Delsarte–Yudin bounds for 70 particles on the sphere S⁵ with the long-range repulsion −r

N = 70 classical particles lie on the unit sphere in ℝ⁶, and r is the chord between two. The energy E sums −r over all 2415 pairs, and E₀ is its minimum.

Bounds are rounded outwards (lower ones down, upper ones up). Gaps come from the printed bounds, and shares of the gap are rounded so that they add up.

With t = x·y = 1 − r²/2, a pair has f(t) = −(2 − 2t)^(1/2). The zonal polynomials of S⁵ are P₁ = t, P₂ = (6t² − 1)/5, P₃ = (8t³ − 3t)/5, P₄ = (80t⁴ − 48t² + 3)/35, P₅ = (24t⁵ − 20t³ + 3t)/7, P₆ = (112t⁶ − 120t⁴ + 30t² − 1)/21, … By the addition theorem, each structure factor S_k = 1 + (1/35) Σ_pairs P_k(t) is a sum of squares. For h = Σ c_k P_k,
E = 2450 c₀ − 35 h(1) + Σ_pairs (f − h) + 35 Σ_(k≥1) c_k S_k,
so E₀ ≥ 2450 c₀ − 35 h(1) if h ≤ f and c₁, c₂, … ≥ 0.

Where should h touch f? The uniform moments are ⟨t^j⟩ = 0, 1/6, 0, 1/16, 0, 1/32, … If S₁ to S_m vanished, a particle's 69 partners would have Σ t^j = 70⟨t^j⟩ − 1 = −1, 32/3, −1, 27/8, −1, 19/16, … up to j = m. Rule m, the Gauss or Radau quadrature for these sums, puts w partners at each root t of a polynomial. As f's derivatives are nonnegative, its Hermite interpolant there is an h ≤ f. Each has c_k ≥ 0, and proves E₀ ≥ 35 Σ w f. The last column is the rule's own 1 + Σ w P_(m+1)(t), which no real configuration can make negative. All entries are calculated from the unrounded t and w.
m | polynomial | t (w) | f(t) | lower bound | S_(m+1)
1 | 69t + 1 | −0.014 (69) | −1.424 | −3440.0 | −13
2 | (t + 1)(204t − 29) | −1 (9.46), 0.142 (59.54) | −2.000, −1.310 | −3391.9 | −13
3 | 189t² + 15t − 29 | −0.433 (32.29), 0.354 (36.71) | −1.693, −1.137 | −3373.99 | −3.8
4 | (t + 1)(232t² − 28t − 29) | −1 (2.17), −0.298 (37.4), 0.419 (29.43) | −2.000, −1.611, −1.078 | −3371.683 | −3.0
5 | 344t³ + 120t² − 99t − 15 | −0.678 (10.59), −0.138 (34.89), 0.467 (23.52) | −1.832, −1.508, −1.032 | −3370.917 | 0.47
At m = 6 the rule needs w = −0.71 at t = −1. Rule 5 has S₇ = 3.5, S₈ = 1.6, S₉ = −0.99, S₁₀ = 0.85, S₁₁ = 1.6.

For an explicit h of degree 5, round the nodes to −0.7, −0.7, −0.1, −0.1, 0.5, 0.5 (doubled where h is tangent). Calculated unrounded and shown to 6 decimals, f's divided differences are
order 0: −1.843909, −1.843909, −1.48324, −1.48324, −1, −1
order 1: 0.542326, 0.601115, 0.6742, 0.805399, 1
order 2: 0.097982, 0.121808, 0.218666, 0.324334
order 3: 0.039709, 0.080715, 0.176114
order 4: 0.034172, 0.079498
order 5: 0.037772
h = −1.843909 + 0.542326(t + 0.7) + 0.097982(t + 0.7)² + 0.039709(t + 0.7)²(t + 0.1) + 0.034172(t + 0.7)²(t + 0.1)² + 0.037772(t + 0.7)²(t + 0.1)²(t − 0.5)
= −1.414249 + 0.706415t + 0.173699t² + 0.093629t³ + 0.075721t⁴ + 0.037772t⁵
= −1.380566 + 0.748608 P₁ + 0.18261 P₂ + 0.078191 P₃ + 0.033128 P₄ + 0.011017 P₅.
Here f − h = (t + 0.7)²(t + 0.1)²(t − 0.5)² f⁽⁶⁾(ξ)/720 ≥ 0, h(1) = −0.32701 and E₀ ≥ −3370.95.

Rule 5 violates S₉ ≥ 0. Linear programs go further, with h ≤ f proved in interval arithmetic.
degree | k > 5 held at S_k ≈ 0 | nearest shells t (w) with w ≥ 0.01, uncertified | lower bound | next S_k ≤ −0.002 (k ≤ 20) | seconds
9 | 9 | −0.427 (10.37), −0.084 (29.58), 0.474 (22.56) | −3370.874 | – | 0.06

The best of 1000 numerical descents has, numerically, 70 inequivalent sites, with t from −0.862 to 0.627. Its verified energy gives −3370.874 ≤ E₀ ≤ −3370.740. Random positions average −3331.93, so the correlation energy (the amount that the upper bound saves) is 38.81. Relative to the correlation energy, the gap is 178% at degree 1, 55% at 2, 8.4% at 3, 2.4% at 4, 0.46% at 5 and 0.35% at 9.

Of the remaining gap of 0.134, Σ (f − h) supplies 64.9% (all shares are uncertified, and from unrounded values). Here the trial's pairs are assigned to the relaxed optimum's nearest shell in t:
r | partners, relaxed | partners, trial | share of gap
1.026 | 22.6 | 23.14 | 48.3%
1.473 | 29.6 | 25.86 | 11.3%
1.689 | 10.4 | 13.8 | 1.5%
1.863 | 6.48 | 6.2 | 3.8%
The S_k supply 35.1%. Forbidding P_k at degree 9 adds the last column to the relative gap. A 0 means zero within the solvers' tolerance.
k | c_k | relaxed S_k | trial S_k | share of gap | loss
1 | 0.748 | 0 | 3.6×10⁻¹⁰ | under 0.1% | 2200%
2 | 0.181 | 0 | 1.5×10⁻⁵ | 0.1% | 153%
3 | 0.0765 | 0 | 0.00033 | 0.6% | 43%
4 | 0.0313 | 0 | 0.0034 | 2.8% | 7.4%
5 | 0.00992 | 0 | 0.032 | 8.4% | 1.7%
6 | 0 | 0.82 | 1.3 | 0% | 0
7 | 0 | 2.9 | 2.4 | 0% | 0
8 | 0 | 1.5 | 0.87 | 0% | 0
9 | 0.00143 | 0 | 0.61 | 23.2% | 0.11%

No slack term can exceed the gap, so a ground state has every r ≥ 0.25 (by interval bounds on the last f − h; the trial's least is 0.863) and S₁ ≤ 0.134/(35c₁) ≤ 0.0052, or |Σx| ≤ 0.61.